Closed-walk bounds for the Γ-matrix Kitaev model on a bond-depleted simple cubic lattice, K = (1, 1, 1)

Spins 3/2, each with five anticommuting Hermitian matrices Γ that square to 1, sit on an infinite simple cubic lattice with 5/12 of its bonds removed. Its 3D cell has four sites (A1, A2, B1, B2), and B1(1,1,0) is B1 shifted by (1,1,0) cells. Each cell's seven bonds form three symmetry classes:
class 1, K₁ = 1: A1–B1, A1–B1(1,1,0), A2–B2, A2–B2(−1,1,0) (making chains)
class 2, K₂ = 1: A1–B2(0,1,0), A2–B1 (making dimers)
class 3, K₃ = 1: A1–A2(0,0,−1) (making dimers)
A site uses a different Γ for each of its bonds in H = Σ K ΓᵢΓⱼ. Bound the ground-state energy per site, e, without assuming a flux sector.

Bounds are rounded outwards (lower ones down, upper ones up). Gaps come from the printed bounds.

Kitaev's mapping turns H into free Majorana fermions with conserved bond signs uᵢⱼ = −uⱼᵢ = ±1. For the best signs, e = −⟨|ε|⟩/2, averaged over the eigenvalues ε of Mᵢⱼ = iKuᵢⱼ. Row sums show |ε| ≤ 4. The moments μₙ = ⟨εⁿ⟩ count closed walks, and odd loops cancel against their reverses. Let w₁, w₂, w₃, w₄, w₅, w₆ be the mean product of iu around these loops, from −1 (π flux) to 1:
w₁: A1–A2(0,0,−1)–B2(0,0,−1)–A2(1,−1,−1)–A1(1,−1,0)–B2(1,0,0)–A2(1,0,0)–B2(0,1,0), two octagons a cell
w₂: A1–B2(0,1,0)–A2(0,1,0)–B1(0,1,0)–A1(0,1,0)–B2(0,2,0)–A2(1,1,0)–B1(1,1,0), two octagons a cell
w₃: A1–B1–A2–A1(0,0,1)–B2(0,1,1)–A2(0,1,1)–B1(0,1,1)–A1(0,1,1)–A2(0,1,0)–B2(0,1,0), four decagons a cell
w₄: A1–B1–A2–B2–A2(1,−1,0)–B1(1,−1,0)–A1(1,−1,0)–A2(1,−1,−1)–B2(0,0,−1)–A2(0,0,−1), four decagons a cell
w₅: A1–B1–A2–B2–A2(1,−1,0)–B1(1,−1,0)–A1(1,−1,0)–B2(1,0,0)–A2(1,0,0)–B2(0,1,0), four decagons a cell
w₆: A1–B1–A2–A1(0,0,1)–B1(1,1,1)–A2(1,1,1)–B2(0,2,1)–A1(0,1,1)–A2(0,1,0)–B2(0,1,0), four decagons a cell
With ΣK² = 4 at A1 and 3 at B1,
  μ₂ = 7/2
  μ₄ = 43/2
  μ₆ = 155
  μ₈ = 2419/2 + 8w₁ + 8w₂
  μ₁₀ = 19807/2 + 210w₁ + 200w₂ + 20w₃ + 20w₄ + 20w₅ + 20w₆
  μ₁₂ = 83789 + 3600w₁ + 3336w₂ + 624w₃ + 624w₄ + 600w₅ + 624w₆ + 222v
where −1 ≤ v ≤ 1 averages the 37 further loops a cell that 12 steps can trace.

Cauchy–Schwarz gives e ≥ −√μ₂/2 ≥ −0.9355. An even polynomial that touches t = |ε| from above at 1 and 3 uses more:
  171 + 235t² − 23t⁴ + t⁶ − 384t = (t − 1)²(t − 3)²(19 + 8t + t²) ≥ 0.
Averaging gives 384⟨|ε|⟩ ≤ 654 for any flux. So e ≥ −109/128 > −0.8516.

For a trial sector, take u = 1 along each bond as listed, but −1 on A1(0,0,1)–B1(1,1,1) and A2(0,0,1)–B2(0,0,1), repeated by (1,0,0), (0,2,0) and (0,1,1). Then w₁ = −1, w₂ = −1, w₃ = 0, w₄ = −1, w₅ = 1 and w₆ = 0, and this sector has μ₄ = 43/2 and μ₆ = 155. Hölder's inequality gives e ≤ −√(μ₂³/μ₄)/2 ≤ −0.7060, and polynomials under |ε| of degree 8, 12, 16 and 32 give −0.7800, −0.8023, −0.8098 and −0.8213. An uncertified band sum is −0.8231.

Any even polynomial above |ε| on [0, 4] bounds e from below once every loop is given its worst flux. A linear program picks one of each degree, and Sturm's theorem checks it. The last two columns describe the uncertified optimum, and like the gap they use the loop relations.
degree | loop types | e ≥ | with loop relations | relative gap to −0.8213 | touches at t | w₁, w₂, w₃, w₄
2 | 0 | −0.9355 | −0.9355 | 14% | 1.9 | –
4 | 0 | −0.8961 | −0.8961 | 9.1% | 1.7, 4.0 | –
6 | 0 | −0.8460 | −0.8460 | 3.0% | 1.1, 2.7 | –
8 | 2 | −0.8420 | −0.8420 | 2.5% | 1.0, 2.7, 4.0 | −1, −1
10 | 6 | −0.8355 | −0.8312 | 1.2% | 0.8, 2.1, 2.9 | 0.10, −1, −0.55, 0.10
12 | 14 | −0.8349 | −0.8299 | 1.0% | 0.8, 2.0, 2.9, 4.0 | 0, −1, −0.5, 0
14 | 46 | −0.8345 | −0.8272 | 0.72% | 0.7, 1.7, 2.6, 3.0 | −0.56, −1, 0.22, −0.56
16 | 161 | −0.8345 | −0.8268 | 0.67% | 0.7, 1.7, 2.5, 3.0, 4.0 | −0.64, −0.64, 0.18, −0.28
Loops of types 1 and 4 merge into one of type 5, whose sign is their product. That relation requires −w₁ + w₄ + w₅ ≤ 1. Without the relations, the optimum at degree 10 has w₁ = −1, w₄ = 1 and w₅ = 1, which makes the left side 3.

The best lower bound is the table's entry for degree 16 with loop relations, from a separate polynomial that isn't printed. So −0.8268 ≤ e ≤ −0.8213. The 0.0055 between the bounds is too wide for this energy argument to fix the sign of w₁, w₂ or w₃. Only w₁, w₂ and w₃ were tested in this way.